Exactly solvable pieces for the spin-1/2 Heisenberg model on the J₁–J₂ square lattice, J = (1, 3/4)

Spins 1/2 sit on the infinite J₁–J₂ square lattice. Its 2D cell has one site (A), and A(1,0) is A shifted by (1,0) cells. Each cell's four bonds form two symmetry classes:
class 1, J₁ = 1: A–A(1,0), A–A(0,1) (first neighbours, making a connected net)
class 2, J₂ = 3/4: A–A(1,1), A–A(1,−1) (second neighbours, making separate nets)
H = Σ J Sᵢ·Sⱼ counts each bond once, with ħ = 1. Bound the ground-state energy per site, e.

Decimal bounds are rounded outwards (lower ones down, upper ones up). Gaps and percentages come from the printed numbers.

Let cₖ be the mean of ⟨S·S⟩ over class k. The classes have 2 and 2 bonds per site, so e = 2c₁ + (3/2)c₂. An operator inequality on a small piece, averaged over its symmetry copies, constrains c₁ and c₂ in any state. Minimizing e under such constraints gives a lower bound. A piece's sites are numbered as listed, and a sum of spins shares its letter with its quantum number.

Single bonds allow −3/4 ≤ c₁, c₂ ≤ 1/4, so e ≥ −21/8, with the optimum c = (−3/4, −3/4).

Stars.
(a) On the four-arm star {A, A(1,0), A(−1,0), A(0,1), A(0,−1)}, K = S₂+S₃+S₄+S₅ and T = S₁+K give S₁·K = (1/2)T(T+1) − (1/2)K(K+1) − 3/8, with minimum −3/2 at (K, T) = (2, 3/2) (next −1 at (1, 1/2), then 0 at (0, 1/2)). Its four bonds of class 1 give 4c₁ ≥ −3/2, which the last optimum's −3 violates.
(b) On the eight-arm star {A, A(1,0), A(−1,0), A(0,1), A(0,−1), A(1,1), A(1,−1), A(−1,1), A(−1,−1)}, K = S₂+…+S₉ and T = S₁+K give S₁·K = (1/2)T(T+1) − (1/2)K(K+1) − 3/8, with minimum −5/2 at (K, T) = (4, 7/2) (next −2 at (3, 5/2), then −3/2 at (2, 3/2)). Its bonds 1–2, 1–3, 1–4, 1–5 (class 1) and 1–6, 1–7, 1–8, 1–9 (class 2) give 4c₁ + 4c₂ ≥ −5/2, which the last optimum's −6 violates.
By (a) and (b), e = (1/8)(4c₁) + (3/8)(4c₁ + 4c₂) ≥ −3/16 − 15/16 = −9/8, now at c = (−3/8, −1/4).

Simplices.
(c) On the triangle {A, A(1,0), A(0,−1)}, T = S₁+S₂+S₃ gives S₁·S₂ + S₁·S₃ + S₂·S₃ = (1/2)T(T+1) − 9/8, with minimum −3/4 at T = 1/2 (next 3/4 at 3/2). Its bonds 1–2, 1–3 (class 1) and 2–3 (class 2) give 2c₁ + c₂ ≥ −3/4, which the last optimum's −1 violates.
The new optimum also rests on a piece of an earlier kind.
(d) The four-arm star {A, A(1,1), A(1,−1), A(−1,1), A(−1,−1)} has the levels of (a). Its four bonds of class 2 give 4c₂ ≥ −3/2, which the last optimum's −1 satisfies.
By (d) and (c), e = (1/8)(4c₂) + (2c₁ + c₂) ≥ −3/16 − 3/4 = −15/16, now at c = (−3/16, −3/8).

Complete multipartite pieces.
(e) On the square pyramid {A, A(1,0), A(−1,0), A(0,1), A(0,−1)}, K = S₂+S₃, L = S₄+S₅ and T = S₁+K+L give S₁·K + S₁·L + K·L = (1/2)T(T+1) − (1/2)L(L+1) − (1/2)K(K+1) − 3/8, with minimum −2 at (K, L, T) = (1, 1, 1/2) (next −1 at (0, 1, 1/2)), up to swapping like groups of sites. Its bonds 1–2, 1–3, 1–4, 1–5 (class 1) and 2–4, 2–5, 3–4, 3–5 (class 2) give 4c₁ + 4c₂ ≥ −2, which the last optimum's −9/4 violates.
By (c) and (e), e = (1/2)(2c₁ + c₂) + (1/4)(4c₁ + 4c₂) ≥ −3/8 − 1/2 = −7/8, now at c = (−1/4, −1/4).

Pieces with weighted inner bonds.
(f) On the four-triangle windmill {A, A(1,0), A(1,1), A(−1,0), A(−1,−1), A(0,1), A(−1,1), A(0,−1), A(1,−1)}, K = S₂+S₃, L = S₄+S₅, M = S₆+S₇, N = S₈+S₉, P = K+L+M+N and T = S₁+P give 2S₁·P + S₈·S₉ + S₆·S₇ + S₄·S₅ + S₂·S₃ = T(T+1) − P(P+1) + (1/2)N(N+1) + (1/2)M(M+1) + (1/2)L(L+1) + (1/2)K(K+1) − 15/4, with minimum −4 at (K, L, M, N, P, T) = (0, 0, 0, 1, 1, 1/2), (0, 0, 1, 1, 2, 3/2), (0, 1, 1, 1, 3, 5/2) and (1, 1, 1, 1, 4, 7/2) (next −3), up to swapping like groups of sites. Its eight class-1 and four class-2 bonds, counted with their weights, give 12c₁ + 8c₂ ≥ −4, which the last optimum's −5 violates.
(g) On the 9-site piece {A, A(1,1), A(1,−1), A(−1,1), A(−1,−1), A(1,0), A(−1,0), A(0,1), A(0,−1)}, K = S₆+S₇, L = S₈+S₉, M = K+L, N = S₂+S₃+S₄+S₅+M and T = S₁+N give 2S₁·N + K·L = T(T+1) − N(N+1) + (1/2)M(M+1) − (1/2)L(L+1) − (1/2)K(K+1) − 3/4, with minimum −5 at (K, L, M, N, T) = (1, 1, 0, 2, 3/2) and (1, 1, 1, 3, 5/2) (next −4). Its four class-1 and eight class-2 bonds, counted with their weights, give 8c₁ + 12c₂ ≥ −5, which the last optimum's −5 just meets.
By (f) and (g), e = (3/20)(12c₁ + 8c₂) + (1/40)(8c₁ + 12c₂) ≥ −3/5 − 1/8 = −29/40, now at c = (−1/10, −7/20).

Trial states give upper bounds.
Put A up, reversing with each step along the second axis. Then 1 of 2 and 2 of 2 bonds are antiparallel, so c = (0, −1/4) and e ≤ −3/8 = −0.375.
On each antiparallel bond, with i up and j down, now apply exp(−2iθ SˣᵢSʸⱼ), and write s = sin θ, u = cos θ. These gates commute, and a partner of spin S shortens a site's mean spin by u^(2S). Summing 2S over a site's partners gives m = 6. With g = uᵐ⁻¹, a gated bond's ⟨S·S⟩ is multiplied by gᵢgⱼ + s(gᵢ + gⱼ), and any other's by u^(2S) for each partner that its ends don't share:
  c₁ = (1/8)u⁴ − (1/8)u¹⁰ − (1/4)su⁵
  c₂ = −(1/4)u¹⁰ − (1/2)su⁵
At s = 0.2, c ≈ (−0.0319, −0.2941) and e ≤ −0.5049.
Or isolate the tetrahedron {A, A(1,1), A(1,0), A(0,1)}, repeated by (2,0) and (0,2). Rotation-averaged ground states make all other bonds vanish. On {A, A(1,1), A(1,0), A(0,1)}, K = S₁+S₂, L = S₃+S₄ and T = K+L give K·L + (3/4)S₃·S₄ + (3/4)S₁·S₂ = (1/2)T(T+1) − (1/8)L(L+1) − (1/8)K(K+1) − 9/8, with minimum −13/8 at (K, L, T) = (1, 1, 0). So e ≤ (−13/8)/4 = −13/32 = −0.40625.

Each row keeps the pieces above it, except in the last column. Gaps run from the exact fractions above to the −0.5049 of the gated state, relative to its magnitude.
pieces added | inequalities kept for these pieces (the strongest for each left side) | e ≥ | gap | e ≥ from these and single bonds
single bonds | 4 | −2.6250 | 420% | −2.6250
stars | 7 | −1.1250 | 123% | −1.1250
simplices | 1 | −0.9375 | 86% | −1.1250
complete multipartite pieces | 4 | −0.8750 | 73% | −1.0000
pieces with weighted inner bonds | 50 | −0.7250 | 44% | −0.7250
The last column also rests on:
  4c₁ ≥ −2, from equal weights on the square {A, A(1,1), A(1,0), A(0,1)} (opposite corners first)
  for simplices, e = (1/2)c₂ + (2c₁ + c₂) ≥ −3/8 − 3/4 = −9/8
  for complete multipartite pieces, e = (1/8)(4c₁) + (3/8)(4c₁ + 4c₂) ≥ −1/4 − 3/4 = −1
Of the inequalities kept in all rows together, 54 aren't printed above, as no bound in the table needs them.

So −0.7250 ≤ e ≤ −0.5049. The gated state leaves slack 1.2644 in (f) and 1.2156 in (g). Multiplied by 3/20 and 1/40, that is 86% and 14% of the gap of 0.2201. With e ≤ −0.5049, single bonds and the lettered inequalities force −0.375 ≤ c₁ ≤ 0.029; −0.375 ≤ c₂ ≤ 0.164.

Varying J₂ alone also uses:
  8c₁ + 2c₂ ≥ −5/2, from weights 2 (1–2, 1–3, 1–4, 1–5) and 1 (2–3, 4–5) on the bow tie {A, A(1,0), A(0,−1), A(−1,0), A(0,1)}
  7c₁ + 4c₂ ≥ −9/4, from weights 3 (1–2) and 1 (1–3, 1–4, 1–5, 1–6, 2–3, 2–4, 2–5, 2–6) on the 6-site piece {A, A(1,0), A(0,1), A(0,−1), A(1,1), A(1,−1)}
The bound is then a broken line:
J₂ | optimal c | e ≥
0 to 1/4 | (−3/8, 1/4) | −3/4 + (1/2)J₂
1/4 to 4/7 | (−11/36, −1/36) | −11/18 − (1/18)J₂
4/7 to 2/3 | (−1/4, −1/8) | −1/2 − (1/4)J₂
2/3 to 3/2 | (−1/10, −7/20) | −1/5 − (7/10)J₂
3/2 to 2 | (−1/16, −3/8) | −1/8 − (3/4)J₂